# Superexchange as a rigorous lower bound: the out-of-plane π electrons of the molecule C#CN=N

The molecule C₂H₂N₂ (SMILES C#CN=N, with its heavy atoms numbered from the left). Bond lengths in Å: C1–C2 1.21; N3–N4 1.22. We keep 4 electrons in 4 atom-centred combinations of RHF/6-31G* orbitals, and freeze the other 24. They are 1 = p(C1), 2 = p(C2), 3 = p(N3), 4 = p(N4). Only the Coulomb integrals (pp|qq) are kept, and the mean field of the others is included in h.

H = Σ h_pq E_pq + ½ Σ (pq|rs) (E_pq E_rs − δ_qr E_ps), where E_pq = a†_p↑ a_q↑ + a†_p↓ a_q↓. It is defined by these rounded integrals, in units of 10 millihartree, with h_pq = h_qp and (pq|rs) = (qp|rs) = (rs|pq). Any others are zero.
h11 = −106, h22 = −133, h33 = −150, h44 = −130, h12 = −18, h13 = 3, h23 = −16, h24 = 1, h34 = −17
(11|11) = 63, (11|22) = 36, (11|33) = 20, (11|44) = 15, (22|22) = 65, (22|33) = 35, (22|44) = 22, (33|33) = 75, (33|44) = 38, (44|44) = 72

Proved bounds are rounded outwards, and the gaps between them come from the printed numbers. Means, estimates and other approximate numbers below are rounded one at a time, so a list of them can miss its exact total in the last digit, and one that shows as zero may just be small. The bounds and gains that are used to compare choices come from unrounded coefficients, so a proof with rounded ones can differ from them. Choices that are combined are tuned again together, so their gains do not simply add.

The aim is to bound the lowest energy E of 4 electrons from below, starting from the limit of weak hopping. Write n_p = E_pp, T_pq = E_pq + E_qp and S_p for the spin in orbital p, with numbers in place of subscripts, as in T12.

## Charges, spins and hops

H = D − 18 T12 + 3 T13 − 16 T23 + T24 − 17 T34,
where D depends only on the occupations. It is Σ h_pp n_p, plus (pp|pp) for each doubly occupied orbital, plus (pp|qq) n_p n_q for each p < q.

Writing the occupations of orbitals 1 to 4 in a row, D is lowest for 1111, where it is −353. If the hops t T_pq between two singly occupied orbitals lead to occupations that are higher by Δ and Δ′, second-order perturbation theory lowers their singlet by J ≈ 2t²/Δ + 2t²/Δ′. That is Anderson's superexchange, which is an estimate and not a bound.

| hop | t | rise in D | estimated J |
| --- | --- | --- | --- |
| T12 | −18 | 32 (to 2011), 24 (to 0211) | 47.25 |
| T13 | 3 | 65 (to 2101), 33 (to 0121) | 0.82 |
| T23 | −16 | 47 (to 1201), 23 (to 1021) | 33.15 |
| T24 | 1 | 58 (to 1210), 35 (to 1012) | 0.09 |
| T34 | −17 | 35 (to 1120), 36 (to 1102) | 32.57 |

## A trial state

H is small enough to diagonalize numerically, so we use the ground state to choose the total spin and up to six ways to pair the spins. Start from a spin state Φ with the occupations 1111, creating the electrons in the order of their orbitals. A bracket [pq] means that the spins of p and q are ↑↓ − ↓↑. Then mix in the hops, with amplitudes that are tuned between 0 and twice the estimate −t/Δ, and rounded:
Φ = 5[12][34] − [13][24]
X = 0.35 E12 + 0.46 E21 − 0.09 E13 + 0.25 E23 + 0.37 E32 − 0.06 E42 + 0.36 E34 + 0.35 E43
ψ = (1 + X + X²/2) Φ
Summing exactly over its determinants gives, for the main couplings and hops,
⟨S1·S2⟩ ≈ −0.52, ⟨S2·S3⟩ ≈ −0.10, ⟨S3·S4⟩ ≈ −0.54
⟨T12⟩ ≈ 1.56, ⟨T23⟩ ≈ 0.59, ⟨T34⟩ ≈ 1.47
The hops contribute −62.386 to its energy and the rest of H −338.217, both rounded up, so E ≤ −400.60.

## Completing the square on each hop

When orbitals p and q hold two electrons, T_pq connects only their singlet |s⟩ to |20⟩ and |02⟩, each with the amplitude √2. For any α, α′ > 0 take the vectors x = α|20⟩ + √2 t|s⟩ and y = α′|02⟩ + √2 t|s⟩. The nonnegative operator xx†/α + yy†/α′ is then that part of t T_pq, plus α|20⟩⟨20| + α′|02⟩⟨02| + J|s⟩⟨s|. When they hold one or three electrons, T_pq has the eigenvalues ±1, so t T_pq + |t| ≥ 0. Altogether,
t T_pq ≥ −F(n_p, n_q) − J |s⟩⟨s|, with J = 2t²/α + 2t²/α′,
where F(2, 0) = α, F(0, 2) = α′, F = |t| when n_p + n_q is odd, and F = 0 otherwise. On singly occupied orbitals |s⟩⟨s| = ¼ − S_p·S_q.

A larger α gives a smaller J, but it is taken from the energy of the ionic occupations, which mustn't sink below the rest. So α can be about Δ, less |t| for each other hop that the transfer leaves with an odd number of electrons, plus the spin energy that the transfer destroys. Occupations with two transfers limit the sum of two α, and at a fixed sum, Σ t²/α is least with each α in proportion to |t|. These values were tuned numerically, and each J is rounded up. To allow for rounding, the tuning for a proof keeps 1.5 millihartree to spare on all the occupations but those of Φ.

| hop | Σ of the sizes of the other hops at its ends | α | α′ | J |
| --- | --- | --- | --- | --- |
| T12 | 20 | 47 | 44 | 28.52 |
| T13 | 51 | 39 | 32 | 1.03 |
| T23 | 39 | 31 | 32 | 32.52 |
| T24 | 51 | 11 | 13 | 0.34 |
| T34 | 20 | 45 | 43 | 26.29 |

Now H is at least D − Σ F plus spin terms. These are −J/4 for each hop whose orbitals are both singly occupied, and the Heisenberg model
28.52 S1·S2 + 1.03 S1·S3 + 32.52 S2·S3 + 0.34 S2·S4 + 26.29 S3·S4

## Bounding the spins

Each S_p·S_q lies between −¾ and ¼, which gives about −66.53. But a spin can't satisfy all its couplings at once, so split the model into clusters and bound each whole. Three spins with the couplings a, b and c have their lowest doublet at −(a + b + c)/4 − ½ √(a² + b² + c² − ab − bc − ca), because adding (a + b + c)/4 leaves an operator whose square is constant on doublets. The formula for three spins also gives the lowest singlet of four spins, with a, b, c = J12 + J34, J13 + J24, J14 + J23 in terms of their couplings. Every level of four spins that isn't a singlet appears among the four states with one spin down.

- 28.52 S1·S2 + 1.03 S1·S3 + 32.52 S2·S3 + 0.34 S2·S4 + 26.29 S3·S4 has a, b, c = 54.81, 1.37, 32.52, so the lowest singlet is near −45.42, the lowest state with one spin down near −29.21 and the state with all spins up near 22.18. It is at least −45.43.

With −J/4 for each hop between lone spins, summed and rounded down, the spin terms in 1111 are at least −45.43 − 22.18 = −67.61.

## Checking the occupations

An empty or doubly occupied orbital has no spin, so it drops out of its clusters, and what is left of each is bounded in the same way, rounding down. What remains is a classical problem: to find the lowest total among the 19 ways to occupy the orbitals. The closest contenders are these.

| occupations | D − D(1111) | Σ F | spin terms, at least | total |
| --- | --- | --- | --- | --- |
| 1111 | 0 | 0 | −67.61 | −67.61 |
| 0211 | 24 | 64 | −26.3 | −66.3 |
| 0202 | 52 | 118 | 0 | −66 |
| 2020 | 59 | 124 | 0 | −65 |
| 0220 | 67 | 132 | 0 | −65 |
| 2002 | 76 | 142 | 0 | −66 |

The other 13 have totals of at least −61.3. Hence E ≥ −353 − 67.61 = −420.61.

The lower bound is at most 20.01 below the upper bound. Evaluating each nonnegative part in ψ shows where that slack lies.

| part | slack |
| --- | --- |
| the squares for T12 | 2.81 |
| the squares for T23 | 5.86 |
| the squares for T34 | 3.42 |
| the squares for the weaker hops | 3.58 |
| the bounds on the spin terms | 0.47 |
| occupations whose total isn't the lowest | 3.86 |
| rounding of the total and of the rows above | 0.01 |

## Letting α depend on the other orbitals

A transfer can cost much less once other electrons have moved, and a single α has to respect the cheapest case. The least rise in D for each of the main hops between lone spins, first from 1111 and then from any occupations with one electron at each of its ends, is: T12, 24 and 16; T13, 33 and 9; T23, 23 and −9; T24, 35 and 11; T34, 35 and 27.

The other orbitals' occupations commute with T_pq, so its squares may depend on them. When they differ from those in 1111, use other values β and β′ in place of α and α′. The singlet then costs 2t²/β + 2t²/β′, and any excess over J, rounded up, becomes F(1, 1).

With everything optimized again and nothing rounded, the bound would be about −419.85 without any β. From there, using β for one hop would gain (computed, not proved): T12, 2.72; T13, 0.02; T23, 6.03; T24, 0.01; T34, 2.69. Doing it for all of these would gain 6.05. A hop can help with others though not alone, so start from all of them, and leave out each in turn, smallest gain first, if nine tenths of that total remains. Do it for T23.

| hop | α | α′ | J | β, β′ and F(1, 1) |
| --- | --- | --- | --- | --- |
| T12 | 47 | 39 | 30.41 | none |
| T13 | 31 | 31 | 1.17 | none |
| T23 | 68 | 44 | 19.17 | 25, 25, 21.79 |
| T24 | 10 | 10 | 0.4 | none |
| T34 | 46 | 47 | 24.87 | none |

The clusters become
- 30.41 S1·S2 + 1.17 S1·S3 + 19.17 S2·S3 + 0.4 S2·S4 + 24.87 S3·S4 has a, b, c = 55.28, 1.57, 19.17, so the lowest singlet is near −42.72, the lowest state with one spin down near −21.80 and the state with all spins up near 19.01. It is at least −42.72.

With −J/4 for each hop between lone spins, summed and rounded down, the spin terms in 1111 are at least −42.72 − 19.01 = −61.73.

| occupations | D − D(1111) | Σ F | spin terms, at least | total |
| --- | --- | --- | --- | --- |
| 1111 | 0 | 0 | −61.73 | −61.73 |
| 1021 | 23 | 83 | 0 | −60 |
| 0211 | 24 | 59 | −24.88 | −59.88 |
| 2011 | 32 | 67 | −24.88 | −59.88 |
| 1120 | 35 | 66 | −30.42 | −61.42 |
| 1102 | 36 | 67 | −30.42 | −61.42 |
| 1201 | 47 | 107 | 0 | −60 |
| 0202 | 52 | 111 | 0 | −59 |
| 2020 | 59 | 118 | 0 | −59 |
| 0220 | 67 | 126 | 0 | −59 |

The other 9 have totals of at least −59. Hence E ≥ −353 − 61.73 = −414.73.

The lower bound is at most 14.13 below the upper bound. Evaluating each nonnegative part in ψ shows where that slack lies.

| part | slack |
| --- | --- |
| the squares for T12 | 3.42 |
| the squares for T23 | 3.22 |
| the squares for T34 | 2.83 |
| the squares for the weaker hops | 3.34 |
| the bounds on the spin terms | 0.02 |
| occupations whose total isn't the lowest | 1.29 |
| rounding of the total and of the rows above | 0.01 |

## Result

So −414.73 ≤ E ≤ −400.60 is proved for this Hamiltonian. The window is 14.13 wide (about 141 millihartree). Diagonalizing in floating point gives E ≈ −403.59, which isn't part of the proof.

# The same method for the out-of-plane π electrons of the molecule C#CN=N with its C2–N3 bond stretched to 1.50 Å

The molecule C₂H₂N₂ (SMILES C#CN=N, with its heavy atoms numbered from the left), with its C2–N3 bond stretched from 1.31 to 1.50 Å. Bond lengths in Å: C1–C2 1.21; N3–N4 1.22. We keep 4 electrons in 4 atom-centred combinations of RHF/6-31G* orbitals, and freeze the other 24. They are 1 = p(C1), 2 = p(C2), 3 = p(N3), 4 = p(N4). Only the Coulomb integrals (pp|qq) are kept, and the mean field of the others is included in h.

H = Σ h_pq E_pq + ½ Σ (pq|rs) (E_pq E_rs − δ_qr E_ps), where E_pq = a†_p↑ a_q↑ + a†_p↓ a_q↓. It is defined by these rounded integrals, in units of 10 millihartree, with h_pq = h_qp and (pq|rs) = (qp|rs) = (rs|pq). Any others are zero.
h11 = −105, h22 = −127, h33 = −145, h44 = −128, h12 = −18, h13 = 3, h23 = −11, h24 = 1, h34 = −17
(11|11) = 63, (11|22) = 36, (11|33) = 19, (11|44) = 14, (22|22) = 64, (22|33) = 32, (22|44) = 21, (33|33) = 74, (33|44) = 38, (44|44) = 72

The aim is to bound the lowest energy E of 4 electrons from below, starting from the limit of weak hopping.

## Charges, spins and hops

H = D − 18 T12 + 3 T13 − 11 T23 + T24 − 17 T34,
where D depends only on the occupations. It is Σ h_pp n_p, plus (pp|pp) for each doubly occupied orbital, plus (pp|qq) n_p n_q for each p < q.

Writing the occupations of orbitals 1 to 4 in a row, D is lowest for 1111, where it is −345.

| hop | t | rise in D | estimated J |
| --- | --- | --- | --- |
| T12 | −18 | 29 (to 2011), 26 (to 0211) | 47.27 |
| T13 | 3 | 64 (to 2101), 35 (to 0121) | 0.80 |
| T23 | −11 | 50 (to 1201), 24 (to 1021) | 14.92 |
| T24 | 1 | 60 (to 1210), 34 (to 1012) | 0.09 |
| T34 | −17 | 35 (to 1120), 35 (to 1102) | 33.03 |

## A trial state

H is small enough to diagonalize numerically, so we use the ground state to choose the total spin and up to six ways to pair the spins. Start from a spin state Φ with the occupations 1111, creating the electrons in the order of their orbitals. A bracket [pq] means that the spins of p and q are ↑↓ − ↓↑. Then mix in the hops, with amplitudes that are tuned between 0 and twice the estimate −t/Δ, and rounded:
Φ = 10[12][34] − [13][24]
X = 0.39 E12 + 0.44 E21 − 0.09 E13 + 0.17 E23 + 0.23 E32 − 0.06 E42 + 0.37 E34 + 0.36 E43
ψ = (1 + X + X²/2) Φ
Summing exactly over its determinants gives, for the main couplings and hops,
⟨S1·S2⟩ ≈ −0.54, ⟨S2·S3⟩ ≈ −0.04, ⟨S3·S4⟩ ≈ −0.57
⟨T12⟩ ≈ 1.65, ⟨T23⟩ ≈ 0.35, ⟨T34⟩ ≈ 1.56
The hops contribute −60.249 to its energy and the rest of H −330.138, both rounded up, so E ≤ −390.38.

## Completing the square on each hop

These values were tuned numerically, and each J is rounded up.

| hop | Σ of the sizes of the other hops at its ends | α | α′ | J |
| --- | --- | --- | --- | --- |
| T12 | 15 | 49 | 46 | 27.32 |
| T13 | 46 | 24 | 24 | 1.5 |
| T23 | 39 | 20 | 20 | 24.2 |
| T24 | 46 | 8.2 | 8.2 | 0.49 |
| T34 | 15 | 47 | 47 | 24.6 |

Now H is at least D − Σ F plus spin terms. These are −J/4 for each hop whose orbitals are both singly occupied, and the Heisenberg model
27.32 S1·S2 + 1.5 S1·S3 + 24.2 S2·S3 + 0.49 S2·S4 + 24.6 S3·S4

## Bounding the spins

Each S_p·S_q lies between −¾ and ¼, which gives about −58.58. But a spin can't satisfy all its couplings at once, so split the model into clusters and bound each whole.

- 27.32 S1·S2 + 1.5 S1·S3 + 24.2 S2·S3 + 0.49 S2·S4 + 24.6 S3·S4 has a, b, c = 51.92, 1.99, 24.2, so the lowest singlet is near −41.19, the lowest state with one spin down near −23.51 and the state with all spins up near 19.53. It is at least −41.2.

With −J/4 for each hop between lone spins, summed and rounded down, the spin terms in 1111 are at least −41.2 − 19.53 = −60.73.

## Checking the occupations

What remains is a classical problem: to find the lowest total among the 19 ways to occupy the orbitals. The closest contenders are these.

| occupations | D − D(1111) | Σ F | spin terms, at least | total |
| --- | --- | --- | --- | --- |
| 1111 | 0 | 0 | −60.73 | −60.73 |
| 0211 | 26 | 61 | −24.6 | −59.6 |
| 2011 | 29 | 64 | −24.6 | −59.6 |
| 0202 | 55 | 113 | 0 | −58 |
| 2020 | 58 | 116 | 0 | −58 |
| 0220 | 67 | 125.2 | 0 | −58.2 |
| 2002 | 70 | 128.2 | 0 | −58.2 |

The other 12 have totals of at least −54.32. Hence E ≥ −345 − 60.73 = −405.73.

The lower bound is at most 15.35 below the upper bound.

| part | slack |
| --- | --- |
| the squares for T12 | 1.96 |
| the squares for T23 | 5.22 |
| the squares for T34 | 2.32 |
| the squares for the weaker hops | 2.92 |
| the bounds on the spin terms | 0.60 |
| occupations whose total isn't the lowest | 2.32 |
| rounding of the total and of the rows above | 0.01 |

## Letting α depend on the other orbitals

The least rise in D for each of the main hops between lone spins, first from 1111 and then from any occupations with one electron at each of its ends, is: T12, 26 and 20; T13, 35 and 7; T23, 24 and −10; T24, 34 and 6; T34, 35 and 29.

The other orbitals' occupations commute with T_pq, so its squares may depend on them. When they differ from those in 1111, use other values β and β′ in place of α and α′.

With everything optimized again and nothing rounded, the bound would be about −404.77 without any β. From there, using β for one hop would gain (computed, not proved): T12, 1.25; T13, 0.07; T23, 3.27; T24, 0.04; T34, 1.25. Doing it for all of these would gain 3.33. A hop can help with others though not alone, so start from all of them, and leave out each in turn, smallest gain first, if nine tenths of that total remains. Do it for T23.

| hop | α | α′ | J | β, β′ and F(1, 1) |
| --- | --- | --- | --- | --- |
| T12 | 46 | 43 | 29.16 | none |
| T13 | 24 | 24 | 1.5 | none |
| T23 | 67 | 41 | 9.52 | 21, 21, 13.53 |
| T24 | 8.2 | 8.2 | 0.49 | none |
| T34 | 47 | 47 | 24.6 | none |

The clusters become
- 29.16 S1·S2 + 1.5 S1·S3 + 9.52 S2·S3 + 0.49 S2·S4 + 24.6 S3·S4 has a, b, c = 53.76, 1.99, 9.52, so the lowest singlet is near −40.54, the lowest state with one spin down near −17.02 and the state with all spins up near 16.32. It is at least −40.55.

With −J/4 for each hop between lone spins, summed and rounded down, the spin terms in 1111 are at least −40.55 − 16.32 = −56.87.

| occupations | D − D(1111) | Σ F | spin terms, at least | total |
| --- | --- | --- | --- | --- |
| 1111 | 0 | 0 | −56.87 | −56.87 |
| 1021 | 24 | 80 | 0 | −56 |
| 0211 | 26 | 58 | −24.6 | −56.6 |
| 2011 | 29 | 61 | −24.6 | −56.6 |
| 1120 and one more with the same numbers | 35 | 62 | −29.16 | −56.16 |
| 1201 | 50 | 106 | 0 | −56 |
| 0202 | 55 | 111 | 0 | −56 |
| 2020 | 58 | 114 | 0 | −56 |
| 0220 | 67 | 122.2 | 0 | −55.2 |
| 2002 | 70 | 125.2 | 0 | −55.2 |

The other 8 have totals of at least −35.5. Hence E ≥ −345 − 56.87 = −401.87.

The lower bound is at most 11.49 below the upper bound.

| part | slack |
| --- | --- |
| the squares for T12 | 2.57 |
| the squares for T23 | 2.94 |
| the squares for T34 | 2.32 |
| the squares for the weaker hops | 2.92 |
| the bounds on the spin terms | 0.01 |
| occupations whose total isn't the lowest | 0.72 |
| rounding of the total and of the rows above | 0.01 |

## Result

So −401.87 ≤ E ≤ −390.38 is proved for this Hamiltonian. The window is 11.49 wide (about 115 millihartree). Diagonalizing in floating point gives E ≈ −392.84, which isn't part of the proof.

# The same method for the out-of-plane π electrons of the molecule C#CN=N with its C2–N3 bond stretched to 2.05 Å

The molecule C₂H₂N₂ (SMILES C#CN=N, with its heavy atoms numbered from the left), with its C2–N3 bond stretched from 1.31 to 2.05 Å. Bond lengths in Å: C1–C2 1.21; N3–N4 1.22. We keep 4 electrons in 4 atom-centred combinations of RHF/6-31G* orbitals, and freeze the other 24. They are 1 = p(C1), 2 = p(C2), 3 = p(N3), 4 = p(N4). Only the Coulomb integrals (pp|qq) are kept, and the mean field of the others is included in h.

H = Σ h_pq E_pq + ½ Σ (pq|rs) (E_pq E_rs − δ_qr E_ps), where E_pq = a†_p↑ a_q↑ + a†_p↓ a_q↓. It is defined by these rounded integrals, in units of 10 millihartree, with h_pq = h_qp and (pq|rs) = (qp|rs) = (rs|pq). Any others are zero.
h11 = −98, h22 = −110, h33 = −137, h44 = −129, h12 = −18, h13 = 1, h23 = −4, h24 = 1, h34 = −17
(11|11) = 62, (11|22) = 36, (11|33) = 16, (11|44) = 12, (22|22) = 63, (22|33) = 24, (22|44) = 17, (33|33) = 74, (33|44) = 38, (44|44) = 73

The aim is to bound the lowest energy E of 4 electrons from below, starting from the limit of weak hopping.

## Charges, spins and hops

H = D − 18 T12 + T13 − 4 T23 + T24 − 17 T34,
where D depends only on the occupations. It is Σ h_pp n_p, plus (pp|pp) for each doubly occupied orbital, plus (pp|qq) n_p n_q for each p < q.

Writing the occupations of orbitals 1 to 4 in a row, D is lowest for 1111, where it is −331.

| hop | t | rise in D | estimated J |
| --- | --- | --- | --- |
| T12 | −18 | 25 (to 2011), 28 (to 0211) | 49.06 |
| T13 | 1 | 71 (to 2101), 33 (to 0121) | 0.09 |
| T23 | −4 | 65 (to 1201), 24 (to 1021) | 1.83 |
| T24 | 1 | 75 (to 1210), 27 (to 1012) | 0.10 |
| T34 | −17 | 39 (to 1120), 32 (to 1102) | 32.88 |

## A trial state

H is small enough to diagonalize numerically, so we use the ground state to choose the total spin and up to six ways to pair the spins. Start from a spin state Φ with the occupations 1111, creating the electrons in the order of their orbitals. A bracket [pq] means that the spins of p and q are ↑↓ − ↓↑. Then mix in the hops, with amplitudes that are tuned between 0 and twice the estimate −t/Δ, and rounded:
Φ = [12][34]
X = 0.43 E12 + 0.41 E21 − 0.03 E13 + 0.04 E23 + 0.09 E32 − 0.07 E42 + 0.34 E34 + 0.39 E43
ψ = (1 + X + X²/2) Φ
Summing exactly over its determinants gives, for the main couplings and hops,
⟨S1·S2⟩ ≈ −0.56, ⟨S3·S4⟩ ≈ −0.59
⟨T12⟩ ≈ 1.70, ⟨T34⟩ ≈ 1.60
The hops contribute −58.298 to its energy and the rest of H −316.623, both rounded up, so E ≤ −374.92.

## Completing the square on each hop

These values were tuned numerically, and each J is rounded up.

| hop | Σ of the sizes of the other hops at its ends | α | α′ | J |
| --- | --- | --- | --- | --- |
| T12 | 6 | 47 | 50 | 26.75 |
| T13 | 39 | 6.2 | 6.7 | 0.63 |
| T23 | 37 | 6.5 | 7.4 | 9.25 |
| T24 | 39 | 6.7 | 6.2 | 0.63 |
| T34 | 6 | 56 | 50 | 21.89 |

Now H is at least D − Σ F plus spin terms. These are −J/4 for each hop whose orbitals are both singly occupied, and the Heisenberg model
26.75 S1·S2 + 0.63 S1·S3 + 9.25 S2·S3 + 0.63 S2·S4 + 21.89 S3·S4

## Bounding the spins

Each S_p·S_q lies between −¾ and ¼, which gives about −44.36. But a spin can't satisfy all its couplings at once, so split the model into clusters and bound each whole.

- 26.75 S1·S2 + 0.63 S1·S3 + 9.25 S2·S3 + 0.63 S2·S4 + 21.89 S3·S4 has a, b, c = 48.64, 1.26, 9.25, so the lowest singlet is near −36.75, the lowest state with one spin down near −16.01 and the state with all spins up near 14.79. It is at least −36.76.

With −J/4 for each hop between lone spins, summed and rounded down, the spin terms in 1111 are at least −36.76 − 14.79 = −51.55.

## Checking the occupations

What remains is a classical problem: to find the lowest total among the 19 ways to occupy the orbitals. The closest contenders are these.

| occupations | D − D(1111) | Σ F | spin terms, at least | total |
| --- | --- | --- | --- | --- |
| 1111 | 0 | 0 | −51.55 | −51.55 |
| 2011 | 25 | 53 | −21.9 | −49.9 |
| 0211 | 28 | 56 | −21.9 | −49.9 |
| 1102 | 32 | 56 | −26.76 | −50.76 |
| 1120 | 39 | 62 | −26.76 | −49.76 |
| 0202 | 57 | 106.5 | 0 | −49.5 |
| 2002 | 60 | 109.4 | 0 | −49.4 |
| 2020 | 61 | 110.4 | 0 | −49.4 |
| 0220 | 70 | 119.4 | 0 | −49.4 |

The other 10 have totals of at least −20.4. Hence E ≥ −331 − 51.55 = −382.55.

The lower bound is at most 7.63 below the upper bound.

| part | slack |
| --- | --- |
| the squares for T12 | 1.58 |
| the squares for T34 | 1.29 |
| the squares for the weaker hops | 3.77 |
| the bounds on the spin terms | 0.17 |
| occupations whose total isn't the lowest | 0.82 |

## Letting α depend on the other orbitals

The least rise in D for each of the main hops between lone spins, first from 1111 and then from any occupations with one electron at each of its ends, is: T12, 25 and 22; T13, 33 and −5; T23, 24 and −17; T24, 27 and −11; T34, 32 and 29.

The other orbitals' occupations commute with T_pq, so its squares may depend on them. When they differ from those in 1111, use other values β and β′ in place of α and α′.

With everything optimized again and nothing rounded, the bound would be about −381.83 without any β. From there, using β for one hop would gain (computed, not proved): T12, 0.26; T13, 0.10; T23, 1.04; T24, 0.10; T34, 0.26. Doing it for all of these would gain 1.12. A hop can help with others though not alone, so start from all of them, and leave out each in turn, smallest gain first, if nine tenths of that total remains. Do it for T23.

| hop | α | α′ | J | β, β′ and F(1, 1) |
| --- | --- | --- | --- | --- |
| T12 | 46 | 49 | 27.32 | none |
| T13 | 7.2 | 7.2 | 0.56 | none |
| T23 | 77 | 36 | 1.31 | 8, 8, 6.69 |
| T24 | 7.2 | 7.2 | 0.56 | none |
| T34 | 55 | 48 | 22.56 | none |

The clusters become
- 27.32 S1·S2 + 0.56 S1·S3 + 1.31 S2·S3 + 0.56 S2·S4 + 22.56 S3·S4 has a, b, c = 49.88, 1.12, 1.31, so the lowest singlet is near −37.41, the lowest state with one spin down near −14.86 and the state with all spins up near 13.08. It is at least −37.42.

With −J/4 for each hop between lone spins, summed and rounded down, the spin terms in 1111 are at least −37.42 − 13.08 = −50.5.

| occupations | D − D(1111) | Σ F | spin terms, at least | total |
| --- | --- | --- | --- | --- |
| 1111 | 0 | 0 | −50.5 | −50.5 |
| 1021 | 24 | 73 | 0 | −49 |
| 2011 | 25 | 52 | −22.56 | −49.56 |
| 0211 | 28 | 55 | −22.56 | −49.56 |
| 1102 | 32 | 54 | −27.32 | −49.32 |
| 1120 | 39 | 61 | −27.32 | −49.32 |
| 0202 | 57 | 105 | 0 | −48 |
| 2002 | 60 | 108.4 | 0 | −48.4 |
| 1201 | 65 | 114 | 0 | −49 |
| 0220 | 70 | 118.4 | 0 | −48.4 |

The other 9 have totals of at least −48. Hence E ≥ −331 − 50.5 = −381.5.

The lower bound is at most 6.58 below the upper bound.

| part | slack |
| --- | --- |
| the squares for T12 | 1.75 |
| the squares for T34 | 1.47 |
| the squares for the weaker hops | 2.72 |
| the bounds on the spin terms | 0.01 |
| occupations whose total isn't the lowest | 0.62 |
| rounding of the total and of the rows above | 0.01 |

## Result

So −381.50 ≤ E ≤ −374.92 is proved for this Hamiltonian. The window is 6.58 wide (about 66 millihartree). Diagonalizing in floating point gives E ≈ −377.09, which isn't part of the proof.